Density-matrix bounds for H₂BNH₂ and H₂NN at infinite separation

A is aminoborane (H₂BNH₂). The model geometry is planar C2v, with these bond lengths in Å: B–N 1.39; B–H1, B–H2 1.21; N–H3, N–H4 1.01. Angles: H1–B–N 119°, H3–N–B 123°. H_A is its Coulomb Hamiltonian in the natural orbitals of a ¹A₁ CASSCF(6,6)/def2-SVP solution (C2v labels), with 5 inner orbitals (4 a₁, 1 b₂) kept full. It is counted from the determinant with occupations |222000⟩, at −81.4336 hartree.
1 (a₁): σ(N–H); N 2p 38%, H3/H4 1s 37%
2 (b₂): σ(N–H); N 2p 60%, H3/H4 1s 38%
3 (b₁): π(B–N); N 2p 81%, B 2p 18%
4 (b₁): partly outer N p
5 (a₁): σ*(N–H); H3/H4 1s 57%, N 2s 19%
6 (b₂): σ*(N–H); H3/H4 1s 55%, N 2p 34%

B is singlet isodiazene (H₂NN). The model geometry, chosen for the singlet, is planar C2v, with these bond lengths in Å: N1–N2 1.20; N1–H1, N1–H2 1.05. Angle: H1–N1–H2 111°. H_B is its Coulomb Hamiltonian in the natural orbitals of a ¹A₁ CASSCF(2,2)/cc-pVDZ solution (C2v labels), with 7 inner orbitals (5 a₁, 2 b₂) kept full. It is counted from the determinant with occupations |20⟩, at −109.9736 hartree.
7 (b₁): π(N1–N2); N1 2p 71%, N2 2p 29%
8 (b₁): π*(N1–N2); N2 2p 66%, N1 2p 28%

E is the lowest energy, in millihartree (mEh), of H = H_A + H_B with 8 electrons, in any spin and shared in any way between these fixed orbitals. This finite model is defined by its integrals in double precision, and its lower bounds say nothing about the continuum. Does a lower bound for the whole equal the sum of those for the parts?

Energy bounds are rounded outwards (lower ones down, upper ones up). The gaps and percentages that follow come from the printed numbers.

⟨H⟩ is linear in the one- and two-electron density matrices (the moments), so its minimum under conditions that every state obeys is a lower bound, here certified in interval arithmetic. The minimizing moments are called the optimum. With annihilators a, occupations n = a†a and their total N, ⟨Y†Y⟩ ≥ 0 for any linear combination Y of monomials aa (D), a†a† (Q) or a†a (G). For aaa (T1) or a†aa (T2), the three-electron terms cancel in ⟨Y†Y + YY†⟩ ≥ 0. T2′ is ⟨Y†Y + CC†⟩ ≥ 0, where C is of type a†aa and Y adds single annihilators to it.

With 6 electrons, A's lowest singlet has the leading weights |222000⟩ 0.967, |220200⟩ 0.0070, |112011⟩ 0.0065, |121110⟩ 0.0047. With 2 electrons, B's lowest singlet has the leading weights |20⟩ 0.974, |02⟩ 0.026. H conserves N_A, the number of electrons on A, so each part can be bounded alone at each charge, by DQG from below and full CI from above.
N_A | charges | spins of the trial states | E_A in | E_B in | sum in
4 | H₂BNH₂²⁺ + H₂NN²⁻ | 0, 0 | [1260.6, 1262.8] | [1193.2, 1193.3] | [2453.8, 2456.1]
5 | H₂BNH₂⁺ + H₂NN⁻ | 1/2, 1/2 | [327.8, 335.0] | [296.7, 296.8] | [624.5, 631.8]
6 | H₂BNH₂ + H₂NN | 0, 0 | [−77.671, −74.271] | [−26.197, −26.196] | [−103.868, −100.467]
7 | H₂BNH₂⁻ + H₂NN⁺ | 1/2, 1/2 | [528.7, 538.1] | [523.0, 523.1] | [1051.7, 1061.2]
8 | H₂BNH₂²⁻ + H₂NN²⁺ | 1, 0 | [1558.3, 1563.7] | [1650.2, 1650.3] | [3208.5, 3214.0]
So −103.868 ≤ E ≤ −100.467, and this model's lowest split is H₂BNH₂ + H₂NN. T1 and T2′ on each part raise the lower bound to −100.656. The trial energy of H₂BNH₂⁺ + H₂NN⁻ is 732.267 mEh higher. This transfer energy is not the real species', since the orbitals were optimized for H₂BNH₂ + H₂NN, and favour those charges. The correlation energy, −E, is thus 100.467 mEh.

Now bound all 8 orbitals together, with spin-averaged moments and only ⟨X(N − 8)⟩ = 0 for X = 1 or a†a. The integer cuts are ⟨(N_A − j)(N_A − j − 1)⟩ ≥ 0 for whole j, which hold since no integer lies between j and j + 1. Gaps are to the numerically exact trial energy, −100.467. The last four columns are rounded, uncertified moments of each optimum.
conditions | E ≥ | gap over correlation energy | seconds | ⟨N_A⟩ | its variance | ⟨H_A⟩ | ⟨H_B⟩
DQ | −1001 | 896% | 0.03 | 6.000 | −2.000 | −900.1 | −100.1
DQ, and variance ≥ 0 | −424 | 322% | 0.03 | 6.000 | 0.000 | −407.7 | −15.8
DQG | −103.88 | 3.4% | 0.09 | 6.000 | 0.000 | −77.7 | −26.2
DQG+T1 | −101.582 | 1.1% | 0.1 | 6.000 | 0.000 | −75.4 | −26.2
DQG, plus T1 and T2′ on each part | −100.723 | 0.25% | 0.3 | 6.000 | 0.000 | −74.5 | −26.2
DQG+T1+T2′ | −100.655 | 0.19% | 0.7 | 6.000 | 0.000 | −74.5 | −26.2
DQG and integer cuts | −103.88 | 3.4% | 0.1 | 6.000 | 0.000 | −77.7 | −26.2
DQG+T1+T2′ and integer cuts | −100.655 | 0.19% | 0.7 | 6.000 | 0.000 | −74.5 | −26.2

DQ allows a negative variance, which G forbids with Y = N_A − 6.000. Variance ≥ 0 alone brings 64% of G's gain. DQG on the whole agrees with DQG on the parts to about the last printed digit. Its occupations are 1.98, 1.98, 1.97, 0.03, 0.02, 0.02, 1.95, 0.05, against 1.98, 1.98, 1.98, 0.02, 0.02, 0.02, 1.95, 0.05 in Ψ, the product of the two trial states, each averaged over its spin.

The DQ optimum violates G within one part, for example on orbitals 1 [A: σ(N–H)], 2 [A: σ(N–H)] and 5 [A: σ*(N–H)]. Take Y₁ = a†₂↑a₁↑ and Y₂ = a†₂↑a₅↑.
rounded mean of | Ψ | DQ
Y₁†Y₁ = n₁↑(1−n₂↑) = n₁↑ − n₁↑n₂↑ | 0.010 | 0.046
Y₂†Y₂ = (1−n₂↑)n₅↑ = n₅↑ − n₂↑n₅↑ | 0.002 | 0.017
Y₁†Y₂ = (1 − n₂↑)a†₁↑a₅↑ | 0.000 | 0.258
In the last column the cross term's size exceeds the Cauchy–Schwarz limit √(0.046×0.017) = 0.028. For Y = Y₁ − Y₂, ⟨Y†Y⟩ = 0.046 + 0.017 − 2×0.258 = −0.453, against 0.012 in Ψ. Adding this 2×2 block gives E ≥ −993, closing 0.9% of the gap. Some tries that closed less are left out.